A sum of squares for two coupled anharmonic coordinates

(a) A particle in two dimensions has H = −∇² + V with V = x⁴/4 + 2y⁴ + xy/2 + 2y² (ħ²/2m = 1). E₀ is its lowest energy. Enclose E₀ between a sum of squares and a Gaussian.
(b) As in (a), with V = x⁴/2 + 2y⁴ + xy/2 + 2y².
(c) As in (a), with V = 9x⁴ + 2y⁴ + xy/2 + 2y².

Bounds are rounded outwards (lower ones down, upper ones up). Gaps and percentages come from the rounded numbers as printed.

(a) For any real vector field W, H = ΣAᵢ†Aᵢ + U with Aᵢ = ∂ᵢ + Wᵢ and U = V + div W − |W|². So E₀ ≥ min U.

W = (2x/3, 2y/3) has div W = 4/3 and |W|² = 4x²/9 + 4y²/9, so
  U = x⁴/4 + 2y⁴ − 4x²/9 + xy/2 + 14y²/9 + 4/3
    = (1/4)(x² − y² − 8/9)² + (7/4)(y² − 1/9)² + (1/2)(xy + 1/2)² + 3y²/2 + 641/648
and E₀ ≥ 641/648 > 0.989.

W = (x/2, 3y/2) has div W = 2 and |W|² = x²/4 + 9y²/4, so
  U = x⁴/4 + 2y⁴ − x²/4 + xy/2 − y²/4 + 2
    = (1/4)(x² − 2y² − 1/2)² + (y² − 3/8)² + (xy + 1/4)² + 111/64
and E₀ ≥ 111/64 > 1.734.

W = (7x/10 + y/10, x/10 + 9y/5) has div W = 5/2 and |W|² = x²/2 + xy/2 + 13y²/4, so
  U = x⁴/4 + 2y⁴ − x²/2 − 5y²/4 + 5/2
    = (1/4)(x² − 1)² + 2(y² − 5/16)² + 263/128
and E₀ ≥ 263/128 > 2.054.

Upper bound. Let ψ² be Gaussian with covariance C = [[α, κ], [κ, β]] and mean 0, so that its kinetic energy is tr C⁻¹/4. Here ⟨V⟩ = 3α²/4 + 6β² + κ/2 + 2β. With α = 1/2, β = 1/4 and κ = 0, E₀ ≤ (1/2 + 1) + (3/16 + 3/8 + 1/2) = 41/16 < 2.563.

So 2.054 ≤ E₀ ≤ 2.563, a gap of 20% of the zero-point energy (2.52). Numerically (uncertified) E₀ ≈ 2.5149. On the same scale the lower bounds 0.989, 1.734 and 2.054 miss it by 61%, 31% and 18%, and the upper by 1.9%.

(b) W = (x, y) has div W = 2 and |W|² = x² + y², so
  U = x⁴/2 + 2y⁴ − x² + xy/2 + y² + 2
    = (1/2)(x² − y² − 1)² + 3y⁴/2 + (xy + 1/4)² + 23/16
and E₀ ≥ 23/16 > 1.43.

W = (2x/3, 5y/3) has div W = 7/3 and |W|² = 4x²/9 + 25y²/9, so
  U = x⁴/2 + 2y⁴ − 4x²/9 + xy/2 − 7y²/9 + 7/3
    = (1/2)(x² − y² − 4/9)² + (3/2)(y² − 11/27)² + (xy + 1/4)² + 7477/3888
and E₀ ≥ 7477/3888 > 1.92.

W = (4x/5 + y/10, x/10 + 9y/5) has div W = 13/5 and |W|² = 13x²/20 + 13xy/25 + 13y²/4, so
  U = x⁴/2 + 2y⁴ − 13x²/20 − xy/50 − 5y²/4 + 13/5
    = (1/2)(x² − y²/5 − 13/20)² + (99/50)(y² − 23/66)² + (1/5)(xy − 1/20)² + 94503/44000
and E₀ ≥ 94503/44000 > 2.14.

Upper bound. Here ⟨V⟩ = 3α²/2 + 6β² + κ/2 + 2β. With α = 1/2, β = 1/4 and κ = 0, E₀ ≤ (1/2 + 1) + (3/8 + 3/8 + 1/2) = 11/4 = 2.75.

So 2.14 ≤ E₀ ≤ 2.75, a gap of 23% of the zero-point energy (2.69). Numerically (uncertified) E₀ ≈ 2.690. On the same scale the lower bounds 1.43, 1.92 and 2.14 miss it by 47%, 29% and 20%, and the upper by 2.2%.

(c) W = (7x/4, 7y/4) has div W = 7/2 and |W|² = 49x²/16 + 49y²/16, so
  U = 9x⁴ + 2y⁴ − 49x²/16 + xy/2 − 17y²/16 + 7/2
    = 9(x² − y²/18 − 49/288)² + (71/36)(y² − 5/16)² + (xy + 1/4)² + 191/64
and E₀ ≥ 191/64 > 2.98.

Upper bound. Here ⟨V⟩ = 27α² + 6β² + κ/2 + 2β. With α = 1/6, β = 1/4 and κ = −1/300, E₀ ≤ (5625/3749 + 3750/3749) + (3/4 + 3/8 − 1/600 + 1/2) < 4.13.

So 2.98 ≤ E₀ ≤ 4.13, a gap of 28% of the zero-point energy (4.06). Numerically (uncertified) E₀ ≈ 4.057. On the same scale the lower bound misses it by 27%, and the upper by 1.8%.